Weighted clusters for the SU(3) Heisenberg model on the breathing pyrochlore lattice, J = (1, 0.8)

SU(3) spins, each with three colours, sit on the infinite breathing pyrochlore lattice. Its 3D cell has four sites (A1 to A4), and A2(0,0,1) is A2 shifted by (0,0,1) cells. Each cell's twelve bonds form two symmetry classes:
class 1, J₁ = 1: A1–A2, A1–A3, A1–A4, A2–A3, A2–A4, A3–A4 (making tetrahedra)
class 2, J₂ = 0.8: A1–A2(0,0,1), A1–A3(0,−1,0), A1–A4(−1,0,0), A2–A3(0,−1,−1), A2–A4(−1,0,−1), A3–A4(−1,1,0) (making tetrahedra)
H = Σ J Pᵢⱼ counts each bond once. Pᵢⱼ swaps two sites' colours. Bound the ground-state energy per site, e.

Bounds are rounded outwards (lower ones down, upper ones up), and a tiny safety margin can shift even round values. Unless stated otherwise, gaps and percentages come from the printed numbers.

Let p₁, p₂ be the means of ⟨P⟩ over each class. Then e = 1.5 p₁ + 1.2 p₂. The contents of Young diagrams with at most three rows show 3p₁ + 3p₂ ≥ −2 on a six-arm star (A1, A2, A3, A4, A2(0,0,1), A3(0,−1,0), A4(−1,0,0)) and 6p₁ ≥ −2 on a tetrahedron (A1, A2, A3, A4). Multiplying by 0.4 and 0.05 and summing gives e ≥ −0.9000.

Any state bounds e from above. These repeat a unit along the given cell vectors, perhaps with commuting or disjoint gates on top, so that interval arithmetic can evaluate them on the infinite lattice.
optimized unit | repeated by | e ≤
four unentangled spins | (1,0,0) (0,1,0) (0,0,1) | 0.3 + 10⁻⁶
two 8-site clusters | (1,0,2) (1,0,0) (1,−2,0) | −0.2472
two 8-site clusters joined by four 3-site gates | (1,0,2) (1,0,0) (1,−2,0) | −0.3320

For Anderson's cluster bound, spread one cell's total couplings, 6 for p₁ and 4.8 for p₂, over the matching terms in a cluster, to make an operator W. Averaged over its symmetry copies, ⟨W⟩ = 4e in the ground state, so e ≥ λ/4 for its lowest eigenvalue λ. The weights can be tuned, and other terms added with weights that cancel over equivalent places, since neither changes that average. These are five of 34 clusters tried with tuned weights, each the best trade-off of bound and simplicity in its size range, except IV, picked as a weaker contrast:
I, a class-1 triangle with two of its ten neighbours: A1, A2, A4, A1(0,0,−1), A4(−1,0,−1)
II, A1 with its six neighbours: A1, A2, A3, A4, A2(0,0,1), A3(0,−1,0), A4(−1,0,0)
III, A1 with its six neighbours and one further site: A1, A2, A3, A4, A2(0,0,1), A3(0,−1,0), A4(−1,0,0), A1(0,0,−1)
IV, a hexagon with three of its twelve neighbours: A1, A2, A3(0,−1,−1), A1(0,−1,−1), A2(0,−1,0), A3(0,−1,0), A4(−1,0,0), A4(−1,0,−1), A4(−1,−1,−1)
V, a class-1 bond with its eight neighbours: A1, A2, A3, A4, A1(0,0,−1), A2(0,0,1), A3(0,−1,0), A4(−1,0,0), A3(0,−1,−1), A4(−1,0,−1)

The table has certified lower bounds on e, with the number of free weights in brackets. The gap is from a row's best bound to the best trial state's energy, relative to 1.2320, that state's depth below the infinite-temperature energy 0.9.
cluster | sites | bonds by class | equal weights | tuned weights | added pair terms | added three-site terms | gap | seconds
I | 5 | 3+3 | −1.8217 | −1.3898 (2) | none free | none free | 86% | 0.1
II | 7 | 6+6 | −0.9001 | −0.6782 (2) | none free | −0.6611 (4) | 27% | 0.3
III | 8 | 6+7 | −1.0143 | −0.6782 (7) | −0.6782 (12) | −0.6608 (30) | 27% | 1
IV | 9 | 3+9 | −1.7560 | −1.6167 (1) | −1.5946 (3) | −1.5844 (7) | 102% | 1
V | 10 | 6+12 | −0.9001 | −0.6719 (5) | −0.6702 (8) | not run | 27% | 2
On III, tuned weights close 49% of the gap from −1.0143, added pair terms none and added three-site terms 2.6%. The 8 sites of III beat the 9 of IV by 0.9236.

Number the sites of V from 1 to 10. Each row's terms share its weight evenly.
for | terms | equal weight | mean in a ground state of that W | tuned weight
p₁ | 1–2 | 1 | 0.156 | 1.45
p₁ | 1–3, 1–4, 2–3, 2–4 | 4 | −0.366 | 4.045
p₁ | 3–4 | 1 | −0.691 | 0.505
p₂ | 1–6, 2–5 | 0.8 | 0.103 | 1.27
p₂ | 1–7, 1–8, 2–9, 2–10 | 1.6 | 0.158 | 2.54
p₂ | 5–9, 5–10, 6–7, 6–8 | 1.6 | −0.782 | 0.66
p₂ | 7–8, 9–10 | 0.8 | −0.854 | 0.33
Equal weights let p₁ be −0.691 on 3–4 but 0.156 on the equivalent 1–2. Tuning gives these two terms the weights 0.51 and 1.5, and both means become −0.267 in a mixture of the tuned W's lowest states. For the Young diagrams [4,4,2], [4,3,3], [5,3,2], [6,2,2], [6,3,1], W's lowest levels are −2.6876, −2.6875, −2.6753, −2.5993, −2.2453, and no other sector goes below the least of them. With these rounded weights, interval Cholesky factorization proves W ≥ −2.6877, so e ≥ −0.6720. The table's −0.6719 comes from a separate certificate, with the weights tuned to seven decimals.

That optimum still tells apart operators that the lattice makes equivalent. Added terms equalize the sets (a) and (b) in turn.
set | added terms | mean just before its turn | weight
(a) | P on 1–9, 1–10, 2–7, 2–8 | 0.438 | 0.0889
(a) | P on 3–5, 3–6, 4–5, 4–6 | 0.382 | −0.0444
(a) | P on 3–8, 3–10, 4–7, 4–9 | 0.382 | −0.0445
(b) | P on 1–5, 2–6 | 0.436 | 0.0444
(b) | P on 3–7, 3–9, 4–8, 4–10 | 0.315 | −0.0444
The seven earlier weights are now 1.4666, 4.0558, 0.4776, 1.2841, 2.5682, 0.6318, 0.3159. With this rounding, W ≥ −2.6807, so e ≥ −0.6702, a gain of 0.0018. With unrounded weights, the two steps bring 56% and 44% of the gain.

The best lower bound is the table's entry for III with added three-site terms, whose certificate isn't printed. So −0.6608 ≤ e ≤ −0.3320, which is 0.6320 to 0.9608 below the unentangled state's 0.3.
uncertified mean | optimum of cluster III | best trial state | difference × coefficient in e
p₁ | −0.2623 | −0.3089 | −0.0699
p₂ | −0.2228 | 0.1094 | 0.3986
The last column adds up to 0.3287, which differs from cluster III's gap of 0.3288 owing to rounding.

Retuning cluster II, without added terms, at other values of J₂ gives these bounds, beside its uncertified means:
J₂ | e ≥ | p₁ | p₂
0.2 | −0.5203 | −0.33 | −0.10
0.4 | −0.5601 | −0.31 | −0.16
0.6 | −0.6139 | −0.29 | −0.20
1 | −0.7501 | −0.25 | −0.25
1.2 | −0.8276 | −0.23 | −0.27
1.6 | −0.9943 | −0.20 | −0.29
Used as a trial state at another J₂, the original ground state has energy e + (1.5 p₂)(J₂ − 0.8), which can't be below that row's bound. Since e ≤ −0.3320, J₂ = 1.6 gives p₂ ≥ (−0.9943 + 0.3320)/1.2 ≥ −0.552 and J₂ = 0.2 gives p₂ ≤ (−0.5203 + 0.3320)/(−0.9) ≤ 0.210.